Bounds on the charge gap of a C₁₂H₈ hydrocarbon with one square, one pentagon and one hexagon in the Hubbard model

The molecule is C₁₂H₈, with the SMILES C=C1C=C2C(=C1)c1ccccc12. Its 12 carbons, numbered in that order, have one π orbital each, and the 14 bonds are 1–2–3–4–5–6, 7–8–9–10–11–12, 2–6, 4–12, 5–7 and 7–12. The Hamiltonian is H = −t Σ hᵢⱼ + U Σ nᵢ↑nᵢ↓, where hᵢⱼ = Σσ (c†ᵢσ cⱼσ + h.c.) hops along a bond. Here t = 1 and U = 3, so energies are in units of t.

E(N) is the lowest energy of this finite lattice model with N π electrons and any spin. We bound Δ = E(13) + E(11) − 2E(12), the model's ionization energy less its electron affinity.

Bounds are rounded outwards (lower ones down, upper ones up). Differences and percentages come from the printed numbers.

The Hückel levels are −2.5646, −1.8671, −1.3643, −1.1701, −0.6180, −0.4864, 0.3061, 0.6889, 1.0906, 1.6180, 1.8857 and 2.4812, so 12 free electrons close a shell below a gap of 0.7925. Atom by atom, the frontier orbitals are (0.48, 0.23, −0.18, −0.32, −0.32, −0.18, 0.35, 0.14, −0.28, −0.28, 0.14, 0.35) at −0.4864 and (0.68, −0.21, −0.31, 0.30, 0.30, −0.31, −0.09, −0.19, 0.14, 0.14, −0.19, −0.09) at 0.3061.

energy | N = 11 | N = 12 | N = 13 | second difference
free electrons | −15.6546 | −16.1410 | −15.8349 | 0.7925
least interaction energy | 0 | 0 | 3 | 3
best determinant found (upper bounds) | −8.584 | −7.603 | −5.791 | 0.831
Lanczos vector (upper bounds) | −9.849 | −9.062 | −7.104 | 1.171

The Lanczos vectors have spins 1/2, 0 and 1/2. To prove Δ > 0, lower bounds on E(11) and E(13) must add up to more than 2×(−9.062) = −18.124. For each N we minimize ⟨H⟩ over moments for which ⟨A†B⟩ is a positive semidefinite matrix and ⟨A†(Σnᵢ − N)⟩ = 0, averaging over the symmetry (3↔6, 4↔5, 7↔12, 8↔11, 9↔10), and verify the dual solution in interval arithmetic. For N = 11 and 13 every multiplet has a member with total Sᶻ = ½, so that is fixed too. Rung 0 draws A and B from 1, cᵢσ, nᵢ, nᵢ↑nᵢ↓, cᵢ↑cᵢ↓ and the spins Sᵢ, and each later rung adds a family, all together with adjoints, spin-rotated images and i ↔ j.

rung | added | most moments | seconds | E(11) ≥ | E(12) ≥ | E(13) ≥ | Δ ≥ | Δ ≤
0 | – | 474 | 0.9 | −15.655 | −16.102 | −12.835 | −10.366 | 15.251
1 | nᵢ↓cᵢ↑ on the 12 atoms | 680 | 1.3 | −11.057 | −10.048 | −8.122 | −1.055 | 3.143
2 | Sᶻᵢcⱼ↑ + S⁻ᵢcⱼ↓ on the 14 bonds | 1625 | 10 | −10.497 | −9.518 | −7.608 | 0.019 | 2.083
3 | Sᶻᵢcₖ↑ + S⁻ᵢcₖ↓ on the 19 pairs i, k two bonds apart | 4023 | 85 | −10.339 | −9.335 | −7.449 | 0.336 | 1.717

Rung 2 is the first to prove Δ > 0. By the last, 12 electrons are favoured over both 11 and 13 for every chemical potential between −9.062 + 10.339 = 1.277 and −7.449 + 9.062 = 1.613. The last brackets on the three energies are 0.490, 0.273 and 0.345 wide, which makes that on Δ 1.381 wide, or 118% of the trial states' |Δ|.

Rung 2 gives these bounds when it is told less about the sector.

rung 2 with | E(11) ≥ | E(12) ≥ | E(13) ≥ | Δ ≥ | Δ ≤
no condition on Sᶻ | −10.533 | −9.518 | −7.648 | −0.057 | 2.083
only ⟨Σnᵢ⟩ = N | −10.533 | −9.518 | −7.648 | −0.057 | 2.083

These are some of the last rung's uncertified moments, with the symmetry-averaged trial states' in brackets.

moment | N = 11 | N = 12 | N = 13
⟨n₁⟩ | 0.904 (0.873) | 0.980 (0.972) | 1.078 (1.087)
⟨n₂⟩ | 0.920 (0.900) | 0.993 (0.991) | 1.107 (1.136)
⟨n₃⟩ | 0.917 (0.951) | 1.015 (1.019) | 1.110 (1.124)
⟨n₄⟩ | 0.914 (0.920) | 1.009 (1.008) | 1.126 (1.159)
⟨n₇⟩ | 0.906 (0.869) | 0.993 (0.994) | 1.057 (1.027)
⟨n₈⟩ | 0.927 (0.951) | 0.999 (1.000) | 1.061 (1.047)
⟨n₉⟩ | 0.925 (0.922) | 0.998 (0.998) | 1.053 (1.031)
Σ⟨nᵢ↑nᵢ↓⟩ | 1.179 (1.368) | 1.607 (1.712) | 2.216 (2.377)

For other values of U rung 2 gives:

U | E(11) | E(12) | E(13) | Δ ≥ | trial Δ | Δ ≤
1 | [−13.469, −13.325] | [−13.433, −13.346] | [−12.648, −12.553] | 0.575 | 0.814 | 0.988
2 | [−11.792, −11.396] | [−11.252, −10.987] | [−9.935, −9.650] | 0.247 | 0.928 | 1.458
4 | [−9.500, −8.641] | [−8.153, −7.550] | [−5.587, −4.881] | 0.013 | 1.578 | 2.784
8 | [−7.188, −5.975] | [−4.960, −4.284] | [0.780, 1.856] | 2.160 | 4.449 | 5.801
16 | [−5.462, −4.248] | [−2.654, −2.230] | [10.538, 11.645] | 9.536 | 11.857 | 12.705